A spin-8 Bose gas with collision energies 3, 0, 0, 1, 6, 4, 0, 2, 8: bounds for all particle numbers

N bosons of spin f = 8 share one spatial mode, so each has 17 states. With n_F the number of pairs of total spin F = 0, 2, 4, 6, 8, 10, 12, 14, 16,
H = 3 n₀ + n₆ + 6 n₈ + 4 n₁₀ + 2 n₁₄ + 8 n₁₆.
Bound the ground-state energy E_N for every N, and the energy per pair e = lim 2E_N/N².

Bounds are rounded outwards (lower ones down, upper ones up), and the certificate's constant and x_F terms down. Gaps and percentages come from the printed numbers, and pair fractions are rounded to sum to 1.

The energy per pair is linear in the fractions x_F of pairs with each F, and any condensate bounds it from above. In one Zeeman state the x_F are squared Clebsch–Gordan coefficients, and the energies are about 8 for |8⟩, 5.097 for |7⟩, 3.705 for |6⟩, 4.265 for |5⟩, 4.801 for |4⟩, 4.051 for |3⟩, 3.666 for |2⟩, 3.512 for |1⟩ and 3.643 for |0⟩. The lowest has x = (0, 36/323, 360/4199, 630/7429, 504/5681, 2156/22287, 24024/215441, 33033/230299, 327184/1178589). Among all superpositions of two Zeeman states, the following have the two lowest interior minima. The state √p |6⟩ + √(1 − p) |−2⟩ has at most 3.7054 p² + 3.6657 (1 − p)² + 3.5305 p(1 − p), which is at most 2.726 at p = 0.495. The state √p |6⟩ + √(1 − p) |−5⟩ has at most 3.7054 p² + 4.2653 (1 − p)² + 3.0492 p(1 − p), which is at most 2.740 at p = 0.557. Varying all 17 amplitudes gives e ≤ 2.492, with x ≈ (0.00007, 0.03079, 0.04479, 0.19072, 0.04107, 0.10453, 0.23336, 0.20025, 0.15442).

For k = 1, …, 16, the rank-k multipole's square, N + 2 Σ R_k(F) n_F with the 6j symbol R_k(F) = 17{8 8 F; 8 8 k}, isn't negative. So G_k = Σ R_k(F) x_F ≥ −1/(N − 1), which tends to 0. Minimizing over the x_F under such conditions bounds e from below. Start from e ≥ 0 at x₂ = 1, and each time impose the violated one that gains most. Only the closest runners-up are named, and bounds come from the unrounded minima.
1. G₃ = (−1596 x₀ − 1211 x₂ − 469 x₄ + 301 x₆ + 714 x₈ + 505 x₁₀ − 231 x₁₂ − 735 x₁₄ + 784 x₁₆)/1596 is −0.759 there. Imposing G₃ ≥ 0 gives e ≥ 0.434, at x₆ = 33/76 and x₁₂ = 43/76. In its place, G₈ (which was −0.13) would give 0.022, G₁ (which was −0.96) would give no gain and G₅ (which was −0.44) would give no gain.
2. G₁ = (−72 x₀ − 69 x₂ − 62 x₄ − 51 x₆ − 36 x₈ − 17 x₁₀ + 6 x₁₂ + 33 x₁₄ + 64 x₁₆)/72 is −25/96 there. Imposing G₁ ≥ 0 gives e ≥ 1.119, at x₆ = 96/437, x₁₂ = 368/551 and x₁₆ = 75/667. In its place, G₆ (which was −0.17) would give 0.969, G₁₃ (which was −0.072) would give 0.815 and G₇ (which was −0.27) would give 0.587.
3. G₆ = (136344 x₀ + 33787 x₂ − 57638 x₄ − 14231 x₆ + 48156 x₈ − 12701 x₁₀ − 29146 x₁₂ + 47489 x₁₄ + 10816 x₁₆)/136344 is −0.157 there. Imposing G₆ ≥ 0 gives e ≥ 2.027, at x₆ ≈ 0.367, x₁₂ ≈ 0.252, x₁₄ ≈ 0.231 and x₁₆ ≈ 0.150. In its place, G₇ (which was −0.25) would give 1.735.
4. G₇ = (−511290 x₀ − 27807 x₂ + 214705 x₄ − 106035 x₆ − 79875 x₈ + 162565 x₁₀ − 159159 x₁₂ + 200265 x₁₄ + 16900 x₁₆)/511290 is −0.059 there. Imposing G₇ ≥ 0 gives e ≥ 2.134, at x₆ ≈ 0.287, x₁₀ ≈ 0.117, x₁₂ ≈ 0.243, x₁₄ ≈ 0.241 and x₁₆ ≈ 0.112. In its place, G₁₂ (which was −0.053) would give 2.036.
5. G₂ = (2280 x₀ + 1999 x₂ + 1390 x₄ + 565 x₆ − 300 x₈ − 965 x₁₀ − 1126 x₁₂ − 415 x₁₄ + 1600 x₁₆)/2280 is −0.064 there. Imposing G₂ ≥ 0 gives e ≥ 2.191, at x₄ ≈ 0.021, x₆ ≈ 0.304, x₁₀ ≈ 0.076, x₁₂ ≈ 0.220, x₁₄ ≈ 0.241 and x₁₆ ≈ 0.138. In its place, G₄ (which was −0.047) would give 2.173.
6. G₁₃ ≈ −x₀ + 0.3969 x₂ − 0.095 x₄ − 0.202 x₆ + 0.354 x₈ + 0.202 x₁₀ + 0.0282 x₁₂ + 0.001 x₁₄ + 5×10⁻⁶ x₁₆ is −0.0416 there. Imposing G₁₃ ≥ 0 gives e ≥ 2.347, at x₂ ≈ 0.0415, x₄ ≈ 0.0083, x₆ ≈ 0.2377, x₁₀ ≈ 0.1258, x₁₂ ≈ 0.2381, x₁₄ ≈ 0.1970 and x₁₆ ≈ 0.1516. In its place, G₄ (which was −0.063) would give 2.305.
7. G₁₂ ≈ x₀ − 0.49386 x₂ + 0.34649 x₄ − 0.21377 x₆ − 0.00801 x₈ + 0.34296 x₁₀ + 0.09612 x₁₂ + 0.00551 x₁₄ + 0.00004 x₁₆ is −0.0013 there. Imposing G₁₂ ≥ 0 gives e ≥ 2.351, at x₂ ≈ 0.040, x₄ ≈ 0.011, x₆ ≈ 0.235, x₈ ≈ 0.004, x₁₀ ≈ 0.122, x₁₂ ≈ 0.239, x₁₄ ≈ 0.198 and x₁₆ ≈ 0.151.
All 16 now hold. As Σ x_F = 1,
3 x₀ + x₆ + 6 x₈ + 4 x₁₀ + 2 x₁₄ + 8 x₁₆ ≥ 2.351 + 4.981 G₃ + 1.526 G₁ + 4.005 G₆ + 0.5676 G₇ + 2.15 G₂ + 3.279 G₁₃ + 2.546 G₁₂ + 2.3016 x₀,
so for every N, 2.351 N(N − 1) − 19.0546 N ≤ 2E_N ≤ 2.492 N(N − 1). This certificate is rounded.

Unrounded, the best condensate has, for k ≤ 8, G₁ ≈ 4.1×10⁻⁵, G₂ ≈ 0.0087, G₃ ≈ 0.00068, G₄ ≈ 0.019, G₅ ≈ 0.13, G₆ ≈ 0.0057, G₇ ≈ 0.015, G₈ ≈ 0.11. With its energy rounded up to 2.492, the excess of 0.141 over 2.351 comes from the certificate's terms (multiplier times value in the unrounded state), led by 2.546·0.0187 for G₁₂ (34%), 3.279·0.0118 for G₁₃ (27%), 4.005·0.00574 for G₆ (16%), 2.15·0.00865 for G₂ (13%) and 0.5676·0.0152 for G₇ (6%).

Any q of the bosons have at least the q-particle ground energy, so that energy per pair also bounds e. It can be taken for the plain H, or after subtracting the best multiples of the G_k.
q | levels | e ≥, plain | e ≥, with G_k | gap | time
2 | 9 | 0.000 | 2.351 | 15% | 3 ms
3 | 41 | 0.490 | 2.351 | 15% | 0.2 s
4 | 177 | 0.884 | 2.351 | 15% | 1 s
Gaps are shares of 524/153 − 2.492, the gain over the mean pair energy. So 2.351 ≤ e ≤ 2.492. With the energy capped at that upper bound, the linear program proves that the optimal condensate has x₀ ≤ 0.015 and a spin per boson, √(72 G₁), of at most 2.32.

At finite N, the bounds on E_N are:
N | ≥ (same certificate) | ≥ (linear program at this N) | ≤ (diagonalization) | ≤ (condensate)
4 | −24.1 | 0.0 | 5.4 | 15.0
5 | −24.2 | 0.0 | 9.3 | 25.0
6 | −21.9 | 0.6 | 21.0 | 37.4
8 | −10.4 | 14.4 | 46.4 | 69.8